Sobolev-type inequalities for a Coulomb-plus-quadratic potential in three dimensions

(a) A particle in three dimensions has H = −∇² + V with V = r²/2 − 6/r (ħ²/2m = 1). E₀ is its lowest energy with angular momentum ℓ = 3. Bound E₀ from below by integrals over the classically allowed region.
(b) As in (a), with V = r² − 6/r.
(c) As in (a), with V = 2r² − 6/r.

Bounds are rounded outwards (lower ones down, upper ones up), and integrals are rounded up. Gaps and percentages come from the rounded numbers as printed.

(a) Writing ψ = r³Yf(r), with Y a spherical harmonic, makes f a radial function in 9 dimensions, with ∇²f = f″ + 8f′/r and weight r⁸.

On the line, a well −v binds with energy at most κ², where κ^(2p − 1) = Cₚ∫vᵖ, C₁ = 1/2, C₂ = 3/16 and C₃ = 5/36 (Keller's sharp form of Sobolev's inequality). In the variable ln r, H ≥ μ says that the well r²(μ − V) binds with κ ≤ 7/2. V increases, so for μ = V(R) it is enough that Cₚ∫r^(2p − 1)(μ − V)ᵖ dr over (0, R) is at most (7/2)^(2p − 1).

With r = Rs, μ − V = a(1 − s²) + b(1/s − 1), where a = R²/2 and b = 6/R. Let Iₚ = ∫r^(2p − 1)(μ − V)ᵖ over (0, R).

I₁ = R²(a/4 + b/2) = R⁴/8 + 3R. At R = 1.8, with each term rounded up, that is at most 1.313 + 5.4 = 6.713, within the allowed 7, so E₀ ≥ (1/2)·1.8² − 6/1.8 = −257/150 > −1.714.

I₂ = R⁴(a²/24 + ab/10 + b²/12) = R⁸/96 + 3R⁵/10 + 3R². At R = 3.15, with each term rounded up, that is at most 101 + 93.1 + 29.8 = 223.9, within the allowed 686/3, so E₀ ≥ (1/2)·3.15² − 6/3.15 = 51349/16800 > 3.056.

I₃ = R⁶(a³/120 + 11a²b/420 + 9ab²/280 + b³/60) = R¹²/960 + 11R⁹/280 + 81R⁶/140 + 18R³/5. At R = 3.24, with each term rounded up, that is at most 1395 + 1546 + 670 + 123 = 3734, within the allowed 151263/40, so E₀ ≥ (1/2)·3.24² − 6/3.24 > 3.396.

Upper bound. The mean energy of any trial state is at least E₀. The state f = e^(−a²r²/2) has ⟨rⁿ⁺²⟩/⟨rⁿ⟩ = (n + 9)/(2a²) and ⟨r⟩ = 128/(35√π·a), and kinetic energy 9a²/2. So ⟨H⟩ = 9a²/2 + 9/(4a²) − 192a/(35√π), which has a minimum near a = 0.942, and a = 11/12 gives E₀ ≤ 121/32 + 324/121 − 176/(35√π) < 3.622.

So 3.396 ≤ E₀ ≤ 3.622, a gap of 5.6% of the kinetic energy (4.02). Numerically (uncertified) E₀ ≈ 3.5924. On the same scale the lower bounds −1.714, 3.056 and 3.396 miss it by 132%, 13% and 4.9%, and the upper by 0.74%.

(b) With r = Rs, μ − V = a(1 − s²) + b(1/s − 1), where a = R² and b = 6/R.

I₁ = R²(a/4 + b/2) = R⁴/4 + 3R. At R = 1.6, with each term rounded up, that is at most 1.639 + 4.8 = 6.439, within the allowed 7, so E₀ ≥ 1.6² − 6/1.6 = −119/100 = −1.19.

I₂ = R⁴(a²/24 + ab/10 + b²/12) = R⁸/24 + 3R⁵/5 + 3R². At R = 2.7, with each term rounded up, that is at most 117.7 + 86.1 + 21.9 = 225.7, within the allowed 686/3, so E₀ ≥ 2.7² − 6/2.7 = 4561/900 > 5.06.

I₃ = R⁶(a³/120 + 11a²b/420 + 9ab²/280 + b³/60) = R¹²/120 + 11R⁹/70 + 81R⁶/70 + 18R³/5. At R = 2.76, with each term rounded up, that is at most 1629 + 1461 + 512 + 76 = 3678, within the allowed 151263/40, so E₀ ≥ 2.76² − 6/2.76 = 78253/14375 > 5.44.

Upper bound. The state f = e^(−a²r²/2) has ⟨rⁿ⁺²⟩/⟨rⁿ⟩ = (n + 9)/(2a²) and ⟨r⟩ = 128/(35√π·a), and kinetic energy 9a²/2. So ⟨H⟩ = 9a²/2 + 9/(2a²) − 192a/(35√π), which has a minimum near a = 1.10, and a = 9/8 gives E₀ ≤ 729/128 + 32/9 − 216/(35√π) < 5.77.

So 5.44 ≤ E₀ ≤ 5.77, a gap of 6.1% of the kinetic energy (5.45). Numerically (uncertified) E₀ ≈ 5.739. On the same scale the lower bounds −1.19, 5.06 and 5.44 miss it by 127%, 12% and 5.5%, and the upper by 0.57%.

(c) With r = Rs, μ − V = a(1 − s²) + b(1/s − 1), where a = 2R² and b = 6/R.

I₁ = R²(a/4 + b/2) = R⁴/2 + 3R. At R = 1.4, with each term rounded up, that is at most 1.921 + 4.2 = 6.121, within the allowed 7, so E₀ ≥ 2·1.4² − 6/1.4 = −64/175 > −0.366.

I₂ = R⁴(a²/24 + ab/10 + b²/12) = R⁸/6 + 6R⁵/5 + 3R². At R = 2.3, with each term rounded up, that is at most 130.6 + 77.3 + 15.9 = 223.8, within the allowed 686/3, so E₀ ≥ 2·2.3² − 6/2.3 = 9167/1150 > 7.971.

I₃ = R⁶(a³/120 + 11a²b/420 + 9ab²/280 + b³/60) = R¹²/15 + 22R⁹/35 + 81R⁶/35 + 18R³/5. At R = 2.35, with each term rounded up, that is at most 1892 + 1374 + 390 + 47 = 3703, within the allowed 151263/40, so E₀ ≥ 2·2.35² − 6/2.35 = 79823/9400 > 8.491.

Upper bound. The state f = e^(−a²r²/2) has ⟨rⁿ⁺²⟩/⟨rⁿ⟩ = (n + 9)/(2a²) and ⟨r⟩ = 128/(35√π·a), and kinetic energy 9a²/2. So ⟨H⟩ = 9a²/2 + 9/a² − 192a/(35√π), which has a minimum near a = 1.29, and a = 13/10 gives E₀ ≤ 1521/200 + 900/169 − 1248/(175√π) < 8.907.

So 8.491 ≤ E₀ ≤ 8.907, a gap of 5.6% of the kinetic energy (7.46). Numerically (uncertified) E₀ ≈ 8.8839. On the same scale the lower bounds −0.366, 7.971 and 8.491 miss it by 124%, 12% and 5.3%, and the upper by 0.31%.